Flux 0 or π in the Hubbard model on a chain with triangles, pentagons and four sites per cell

Spin-½ electrons move on an infinite one-dimensional lattice with sites A, B, C and D in each cell. Each cell's bonds, with the far end's cell offset in brackets, are of four types:
  α: A–C, B–D
  β: A–D, B–C
  γ: C–D
  δ: A–C(1), B–D(1)
Coordination numbers are 3 for A and B, and 4 for C and D.

  H = −Σ_bonds t T_ij + Σ_sites U d_i,

with T_ij = Σ_σ (c†_iσ c_jσ + h.c.), n_i = n_i↑ + n_i↓ and d_i = n_i↑ n_i↓. Here t = 1 and U = 2. In a second model t has the opposite sign on C–D and A–C(1), in every cell. Which has the lower ground-state energy per site e, at n = 1/4, 1/2, 1, 5/4 and 3/2 electrons per site?

Bounds are rounded outwards (lower ones down, upper ones up). Gaps come from the printed numbers.

Only the product of signs around a ring matters. The mean diagonal element of the k-th power of the matrix −t_ij sums closed walks of k steps. For k = 2 to 5 it is 3.5, −3, 23.5 and −45 in the first model, and 3.5, 3, 23.5 and 35 in the second, so rings of three sites tell them apart.

Lower bounds come from Anderson's argument. In a symmetry-averaged state equivalent terms have equal means, so one cell of H − μ Σ n_i has the same mean as any cluster operator h with the same total coefficient for each type of term. That mean is at least the lowest level of h over all particle numbers. The equivalent sites are A ~ B and C ~ D. In the second model the symmetries may change signs of c, so within a type a hopping on a reversed bond counts with a minus sign. The coefficients are optimized on the sites A0 C0 D0 C1, and then on A0 B0 C0 D0 A1 C1 D1, there with T_ij and S_i·S_j allowed on further pairs (S_i the spin at i), in 3 s a point. Sites are named by position, so B1 is site B of cell 1. Upper bounds are from matrix-product states of bond dimension up to 56. The gap between the two is given relative to the energy that the upper bound gains over uncorrelated sites, filled at random so as to minimize just the on-site terms.

For the first model at n = 1, with sites numbered from 1 as listed, the coefficients on four sites, at μ = 1.25, round to
  h = −2 T_12 − 2 T_13 − T_23 − 2 T_14 + 4 d_1 + 1.01 d_2 + 1.01 d_3 + 1.98 d_4 − 2.5 n_1 − 1.26 n_2 − 1.26 n_3 + 0.02 n_4.
With 0, 1, 2, … electrons the lowest levels are about 0.00, −5.60, −10.26, −10.860, −10.858, −10.63, −9.94, −6.50, −2.00. The proved minimum gives e ≥ [−10.8602 + 1.25 × 4]/4 ≥ −1.466. A separate certificate, not shown, has less rounded coefficients, and its own minimum over all particle numbers gives −1.465.

For the second, the coefficients on four sites, at μ = 0.75, round to
  h = −2 T_12 − 2 T_13 + T_23 + 2 T_14 + 4 d_1 + 1.01 d_2 + 1.01 d_3 + 1.98 d_4 − 1.5 n_1 + 0.25 n_2 + 0.25 n_3 − 2 n_4.
The levels are about 0.00, −4.50, −7.94, −8.63, −8.858, −8.860, −8.26, −3.60, 2.00. The proved minimum gives e ≥ [−8.8602 + 0.75 × 4]/4 ≥ −1.466. A separate certificate with less rounded coefficients gives −1.465.

The table's other lower bounds, including all those on 7 sites, come from separate certificates that are not shown. Unless stated otherwise, what follows uses the better lower bound in each row.
n | model | lower bound, 4 sites | lower bound, 7 sites | upper bound | uncorrelated sites | gap
1/4 | first | −0.880 | −0.861 | −0.795 | 0 | 8.3%
1/4 | second | −0.636 | −0.560 | −0.559 | 0 | 0.18%
1/2 | first | −1.644 | −1.291 | −1.238 | 0 | 4.3%
1/2 | second | −1.169 | −1.042 | −1.022 | 0 | 2.0%
1 | first | −1.465 | −1.275 | −1.201 | 0 | 6.2%
1 | second | −1.465 | −1.176 | −1.074 | 0 | 9.5%
5/4 | first | −1.023 | −0.759 | −0.637 | 0.500 | 11%
5/4 | second | −1.220 | −0.956 | −0.779 | 0.500 | 14%
3/2 | first | −0.169 | −0.006 | 0.091 | 1.000 | 11%
3/2 | second | −0.644 | −0.335 | −0.329 | 1.000 | 0.45%

The second energy minus the first lies, at
  n = 1/4: between −0.560 + 0.795 = 0.235 and −0.559 + 0.861 = 0.302, so the first model is lower.
  n = 1/2: between −1.042 + 1.238 = 0.196 and −1.022 + 1.291 = 0.269, so the first model is lower.
  n = 1: between −1.176 + 1.201 = 0.025 and −1.074 + 1.275 = 0.201, so the first model is lower.
  n = 5/4: between −0.956 + 0.637 = −0.319 and −0.779 + 0.759 = −0.02, so the second model is lower.
  n = 3/2: between −0.335 − 0.091 = −0.426 and −0.329 + 0.006 = −0.323, so the second model is lower.
The 4-site bounds already decide n = 1/4, 1/2 and 3/2. By continuity the two energies cross between n = 1 and 5/4.